Moment hierarchy for the spin-1/2 Heisenberg model on an eight-coordinated hexagonal net, J = (1, 1)

Spins 1/2 sit on an infinite eight-coordinated hexagonal net. Its 3D cell has six sites (A1 to A6), and A4(−1,0,0) is A4 shifted by (−1,0,0) cells. Each cell's 24 bonds form two symmetry classes:
class 1, J₁ = 1: A1–A4, A1–A4(−1,0,0), A1–A6, A1–A6(−1,−1,0), A2–A3, A2–A3(0,1,0), A2–A5, A2–A5(1,1,0), A3–A5, A3–A5(1,0,0), A4–A6, A4–A6(0,−1,0) (making sheets)
class 2, J₂ = 1: A1–A2, A1–A2(−1,−1,−1), A1–A3, A1–A3(−1,0,−1), A2–A4, A2–A4(0,1,1), A3–A6, A3–A6(0,−1,1), A4–A5, A4–A5(1,0,−1), A5–A6, A5–A6(−1,−1,1) (making a connected net)
H = Σ J Sᵢ·Sⱼ counts each bond once, with ħ = 1. Bound the ground-state energy per site, e.

Bounds and proved ranges are rounded outwards (lower ends down, upper ends up), and a tiny safety margin can shift even round values. Gaps and percentages come from the printed numbers.

Let c₁, c₂ be the means of ⟨S·S⟩ over each class. Then e = 2c₁ + 2c₂. Squares give a first bound. Their four-spin terms cancel by S×S = iS, and an unbonded pair is given its extreme S·S.
Let S be A1's spin, and L₁ the sum over A4, A4(−1,0,0), A6, A6(−1,−1,0) and L₂ the sum over A2, A2(−1,−1,−1), A3, A3(−1,0,−1). For U = −4S − 0.5 L₁ − 0.5 L₂ + iS×(L₁ + L₂) and V = 2 + S·(L₁ + L₂),
  0 ≤ U†·U + V² = 16 + 14S·L₁ + 14S·L₂ + L₁² + 2L₁·L₂ + L₂².
On average S·L₁ = 4c₁, S·L₂ = 4c₂, L₁² ≤ 5 + 4c₁, L₁·L₂ ≤ 3 + 4c₂ and L₂² ≤ 5 + 4c₁, so 64c₁ + 64c₂ ≥ −32.
Multiplying by 0.03125 gives e ≥ −1.0000.

Any state bounds e from above. These repeat a unit along the given cell vectors, perhaps with commuting or disjoint gates on top, so that interval arithmetic can evaluate them on the infinite lattice.
optimized unit | repeated by | e ≤
six unentangled spins | (1,0,0) (0,1,0) (0,0,1) | −0.5 + 10⁻⁶
six spins with 24 commuting gates exp(−iθSᶻSᶻ), one a bond, in local axes | (1,0,0) (0,1,0) (0,0,1) | −0.6284
one 12-site cluster | (1,1,−1) (1,0,0) (0,1,1) | −0.5861
two 12-site clusters joined by six 4-site gates | (1,2,0) (1,0,0) (0,0,2) | −0.6235

The matrix ⟨P†Q⟩ over any list of operators is positive semidefinite in every state. A ground state averaged over symmetries keeps its energy, so entries can be equated under translations and 24 point operations, and many vanish or coincide by spin symmetries and time reversal. Optimizing over the remaining entries, or moments, is a semidefinite program, whose dual certificate is verified in interval arithmetic. The list is centred on A1, with 1 included, and reach is the sum of an operator's sites' distances from the centre, in bonds. For example, with A1, A4, A2 as sites 0 to 2, the matrix's real part, summed over components, includes
P \ Q | S₀ | S₁ | S₂ | iS₀×S₁ | iS₀×S₂
S₀ | 3/4 | c₁ | c₂ | −c₁ | −c₂
S₁ | c₁ | 3/4 | c₂ | c₁ | 0
S₂ | c₂ | c₂ | 3/4 | 0 | c₂
iS₀×S₁ | −c₁ | c₁ | 0 | 3/8 − (1/2)c₁ | (1/2)c₂
iS₀×S₂ | −c₂ | 0 | c₂ | (1/2)c₂ | 3/8 − (1/2)c₂

rung | operators added (how many) | moments | e ≥ | relative gap to −0.6284 | uncertified c₁, c₂ | seconds
1 | Sᵢ to reach 1 (9) | 9 | −1.5001 | 139% | −0.38, −0.38 | <0.1
2 | Sᵢ to reach 2 (43) | 62 | −1.5001 | 139% | −0.38, −0.38 | <0.1
3 | Sᵢ·Sⱼ on bonds to reach 3 (56) | 259 | −1.0001 | 59% | −0.25, −0.25 | <0.1
4 | Sᵢ×Sⱼ on bonds to reach 2 (16) | 292 | −0.8224 | 31% | −0.21, −0.21 | 0.1
5 | rank-2 SᵢSⱼ on bonds to reach 2 (16) | 292 | −0.8224 | 31% | −0.21, −0.21 | 0.1
6 | products of spins two steps apart to reach 2 (162) | 1130 | −0.7859 | 25% | −0.19, −0.20 | 1
7 | three-spin products to reach 2 (112) | 1130 | −0.7770 | 24% | −0.19, −0.20 | 2
8 | Sᵢ·Sⱼ on bonds to reach 4 (88); Sᵢ×Sⱼ on bonds to reach 4 (88); rank-2 SᵢSⱼ on bonds to reach 4 (88); three-spin products to reach 3 (304) | 4237 | −0.7450 | 19% | −0.19, −0.19 | 52
Rank 2 is the symmetric traceless part of the tensor product, and pairs two steps apart get all three products. Three-spin products live on connected triples, as Sᵢ(Sⱼ·Sₖ) and Sᵢ·(Sⱼ×Sₖ). The levels of an eight-arm star require 4c₁ + 4c₂ ≥ −2.5, but rungs 1 and 2 have −3.04 and −3.04. Rung 3 has −2.00.

Starting from rung 7's −0.7770, each group of operators is either dropped or extended by one shell, and the extensions' gains were used to choose rung 8:
operators | e ≥ if dropped | next reach (how many) | moments | e ≥ if extended
Sᵢ | −0.7790 | 3 (141) | 2806 | −0.7624
Sᵢ·Sⱼ on bonds | −0.7848 | 4 (88) | 1550 | −0.7758
Sᵢ×Sⱼ on bonds | −0.7780 | 3 (56) | 1890 | −0.7581
rank-2 SᵢSⱼ on bonds | −0.7770 | 3 (56) | 1890 | −0.7770
products of spins two steps apart | −0.7911 | not run | – | –
three-spin products | −0.7859 | 3 (304) | 2977 | −0.7516
Dropping products of spins two steps apart costs most, 0.0141 or 9.5% of that rung's gap. Of the extensions that were run, that of three-spin products gains most, 0.0254 or 17% of that rung's gap. Adding Sᵢ×Sⱼ on bonds gained 0.1777 at first, but only 0.001 of that is lost by dropping them now.

Rung 8 raises the −1.0000 worked out above to −0.7450, with a separate certificate that isn't printed. So −0.7450 ≤ e ≤ −0.6284, which is 0.1284 to 0.2450 below the unentangled state's −0.5. Diagonalizing 18 sites with periods (2,1,0) (1,2,0) (0,0,1) gives an uncertified −0.7317. Minimizing and maximizing a mean under rung 7 and e ≤ −0.6284 bounds it too.
symmetry-averaged mean | rung 8, uncertified | best trial state | proved range
c₁ | −0.186 | −0.157 | −0.241 to −0.020
c₂ | −0.186 | −0.157 | −0.294 to −0.074
S·S on A1–A5 (2 steps) | 0.226 | not run | ≥ 0.008
S·S on A1–A4(0,1,0) (2 steps) | 0.062 | not run | ≥ −0.218
S·S on A1–A2(0,0,−1) (3 steps) | −0.123 | not run | −0.320 to 0.239
S·S on A1–A1(0,1,0) (3 steps) | −0.024 | not run | ≥ −0.598

At other values of J₂, rung 7 and a state with commuting gates, its repeating unit and angles chosen afresh for each row, give these bounds, beside the rung's uncertified means:
J₂ | e ≥ | e ≤ | relative gap | c₁ | c₂ | S·S on A1–A5
0.25 | −0.5271 | −0.4242 | 24% | −0.23 | −0.13 | 0.19
0.5 | −0.5986 | −0.4836 | 24% | −0.22 | −0.16 | 0.22
0.75 | −0.6831 | −0.5526 | 24% | −0.21 | −0.18 | 0.23
1.25 | −0.8781 | −0.7091 | 24% | −0.18 | −0.21 | 0.24
1.5 | −0.9854 | −0.7933 | 24% | −0.16 | −0.22 | 0.23
2 | −1.2235 | −0.9685 | 26% | −0.08 | −0.26 | 0.16